Boundary terms in a cluster bound for the Hubbard model on a chain with four-rings, pentagons and three sites per cell at n = 5/3

Spin-½ electrons move on an infinite one-dimensional lattice with sites A, B and C in each cell. Each cell's bonds, with the far end's cell offset in brackets, are of three types:
  α: A–B, B–C
  β: A–C(1)
  γ: B–A(1), C–B(1)
Coordination numbers are 3 for A and C, and 4 for B.

  H = −Σ_bonds t T_ij + Σ_sites U d_i,

with T_ij = Σ_σ (c†_iσ c_jσ + h.c.), n_i = n_i↑ + n_i↓ and d_i = n_i↑ n_i↓. Here t = 1 and U = 16. There are n = 5/3 electrons per site, or 5 per cell, and e is the ground-state energy per site.

Take the cluster A0 B0 C0 A1 B1 C1, with sites numbered 1 to 6 in that order. Sites are named by position, so B1 is site B of cell 1. Which equalities between the means of equivalent operators raise its lower bound on e most, once the weights of H's own terms are optimized?

Bounds are rounded outwards (lower ones down, upper ones up). Gaps and percentages come from the printed numbers.

Averaging a ground state over the lattice's symmetries keeps its energy and gives equivalent terms equal means. The equivalent sites are A ~ C. So if a cluster operator h has the same total coefficient, for each type of term, as one cell of H − μ Σ n_i, then 3e − 5μ = ⟨h⟩, which is at least the lowest level λ of h over all sectors of particle number and Sᶻ. Each bound has its own best μ, and a cluster's means refer to a mixture of the lowest states of h with the right density. The cluster has the bonds α 12 23 45 56, β 16, γ 24 35. Equal weights give
  h = −0.5(T_12 + T_23 + T_45 + T_56) − (T_16 + T_24 + T_35) + 8(d_1 + d_2 + d_3 + d_4 + d_5 + d_6) − μ[0.5(n_1 + n_2 + n_3 + n_4 + n_5 + n_6)],
and e ≥ 9.7365 at μ ≈ 17.63. The largest sector has 400 states. Some of the means that should agree are (uncertified)
  d_1 0.596, d_3 0.748;
  T_12 0.478, T_23 0.416;
  n_1 1.596, n_3 1.748.
The optimized weights, at μ = 18.09, round to
  h = −0.88(T_12 + T_56)/2 − 1.12(T_23 + T_45)/2 − T_16 − 2(T_24 + T_35)/2 − 0.6(d_1 + d_6)/2 + 32.6(d_3 + d_4)/2 + 16(d_2 + d_5)/2 − 1.87(n_1 + n_6)/2 − 34.31(n_3 + n_4)/2 − 18.09(n_2 + n_5)/2.
With 0, 1, 2, … electrons the lowest levels are about 0.00, −17.45, −34.64, −44.15, −53.22, −55.39, −57.42, −59.41, −61.03, −61.187, −61.186, −61.185, −60.54. The proved minimum gives e ≥ [−61.1869 + 18.09 × 5]/3 ≥ 9.7543. A separate certificate, not shown, has less rounded coefficients, and its own minimum over all particle numbers gives 9.7547.

Upper bounds come from trial states. Uncorrelated sites, filled at random so as to minimize just the on-site terms, have energy 32/3. A Hartree–Fock state (local spins up to 0.17, a net spin of 0.17 per site) gives e ≤ 9.9574. Matrix-product states of bond dimension 16, 40 and 100 give e ≤ 9.9160, 9.9043 and 9.8995. A gap is the distance from a lower bound to 9.8995, relative to the energy 32/3 − 9.8995 ≈ 0.7672 gained over the uncorrelated sites.

If operators F and G are equivalent in the lattice, a multiple of F − G may be added to h, and the best one forces ⟨F⟩ = ⟨G⟩. Below, operators are averaged over the permutations generated by (1 6)(2 5)(3 4). We write S_i for the spin at i, Y_ij = Σ_σ (c†_iσ c_jσ + h.c.)(n_i,−σ − n_j,−σ)² and S_ij = ½ c†_i σ c_j + h.c. (σ being the Pauli matrices). For the five types of operator whose means disagree most, among simple ones on up to three orbitals, imposing just the most violated relation gives
  n_3 S_1·S_2 − n_1 S_2·S_3, with mean 0.047: e ≥ 9.7617;
  d_3 S_1·S_2 − d_1 S_2·S_3, with mean 0.023: e ≥ 9.7617;
  S_1·S_2 − S_2·S_3, with mean 0.023: e ≥ 9.7617;
  Y_23 − Y_12, with mean 0.020: e ≥ 9.7617;
  n_2 d_3 − n_2 d_1, with mean 0.017: e ≥ 9.7571.
Each step below makes such trials and keeps the best, reoptimizing all coefficients. An arrow is a translation, and ~ another symmetry.
step | F | G | their sites | ⟨F⟩, ⟨G⟩ before | both after | lower bound | its rise as a share of the starting gap
1 | n_3 S_1·S_2 | n_1 S_2·S_3 | C0 A0 B0 ~ A0 B0 C0 | 0.031, −0.016 | 0.012 | 9.7617 | 4.8%
2 | S_1·S_23 | S_3·S_12 | A0 B0 C0 ~ C0 A0 B0 | −0.020, −0.031 | −0.031 | 9.7642 | 1.7%
3 | d_2 d_3 | d_1 d_2 | B0 C0 ~ A0 B0 | 0.405, 0.397 | 0.406 | 9.7647 | 0.3%
4 | Y_23 | Y_12 | B0 C0 ~ A0 B0 | 0.010, 0.007 | 0.008 | 9.7654 | 0.5%
5 | d_3 T_12 | d_1 T_23 | C0 A0 B0 ~ A0 B0 C0 | 0.238, 0.234 | 0.240 | 9.7656 | 0.1%

At step 2 the largest mismatch, 0.012 between n_2 n_3 and n_1 n_2, would have gained 0.0014, against 0.0025 for the one kept.

Optimizing the weights of H's terms imposes 3 relations and gives 9.7547. Whole families, with P_ij = c†_i↑ c†_i↓ c_j↓ c_j↑ + h.c., X_ij = Σ_σ (c†_iσ c_jσ + h.c.) n_i,−σ and R_kij = c†_k↑ c†_k↓ (c_i↓ c_j↑ + c_j↓ c_i↑) + h.c., add to that:
family | more relations | lower bound | share of that gap closed
+ X_ij | 3 | 9.7622 | 5.2%
+ S_i·S_j | 1 | 9.7617 | 4.8%
+ Y_ij | 1 | 9.7617 | 4.8%
+ n_k S_i·S_j | 1 | 9.7617 | 4.8%
+ d_k S_i·S_j | 1 | 9.7617 | 4.8%
+ d_i d_j | 1 | 9.7571 | 1.7%
+ n_i n_j | 1 | 9.7571 | 1.7%
+ n_i d_j | 3 | 9.7571 | 1.7%
+ S_k·S_ij | 1 | 9.7568 | 1.5%
+ P_ij | 1 | 9.7553 | 0.4%
+ R_kij | 1 | 9.7548 | 0.1%
+ the families on up to two orbitals together | 11 | 9.7646 | 6.8%
+ the families on up to three orbitals together | 17 | 9.7658 | 7.7%
The first eight families' largest mismatches at the optimized weights are X_21 0.426 against X_23 0.414; S_1·S_2 0.015 against S_2·S_3 −0.008; Y_23 0.020 against Y_12 0.00005; n_3 S_1·S_2 0.031 against n_1 S_2·S_3 −0.016; d_3 S_1·S_2 0.015 against d_1 S_2·S_3 −0.008; d_2 d_3 0.397 against d_1 d_2 0.381; n_2 n_3 2.715 against n_1 n_2 2.698; n_2 d_3 1.079 against n_2 d_1 1.062.
The families n_k T_ij and d_k T_ij, with two relations in all, gain next to nothing alone and have no row. The last row took 0.3 s from a warm start, and the five chosen relations reach 98% of its gain over their starting point.

The gap 0.1337 of the best bound splits among the terms of H by the difference of their uncertified means:
term | coefficient per site | mean in the bound | in the best trial state | part of the gap
d_i on A and C | 32/3 | 0.6692 | 0.6982 | 0.309
d_i on B | 16/3 | 0.6625 | 0.6086 | −0.287
T_ij on α bonds | −2/3 | 0.3960 | 0.4702 | −0.049
T_ij on β bonds | −1/3 | 0.6455 | 0.3808 | 0.088
T_ij on γ bonds | −2/3 | 0.6397 | 0.5299 | 0.073

Result: 9.7658 ≤ e ≤ 9.8995, a gap of 17%. The lower bound comes from adding the families on up to three orbitals together, by a separate certificate that is not shown. The best mean-field energy found, 9.9574, is too high by 0.0579 to 0.1916.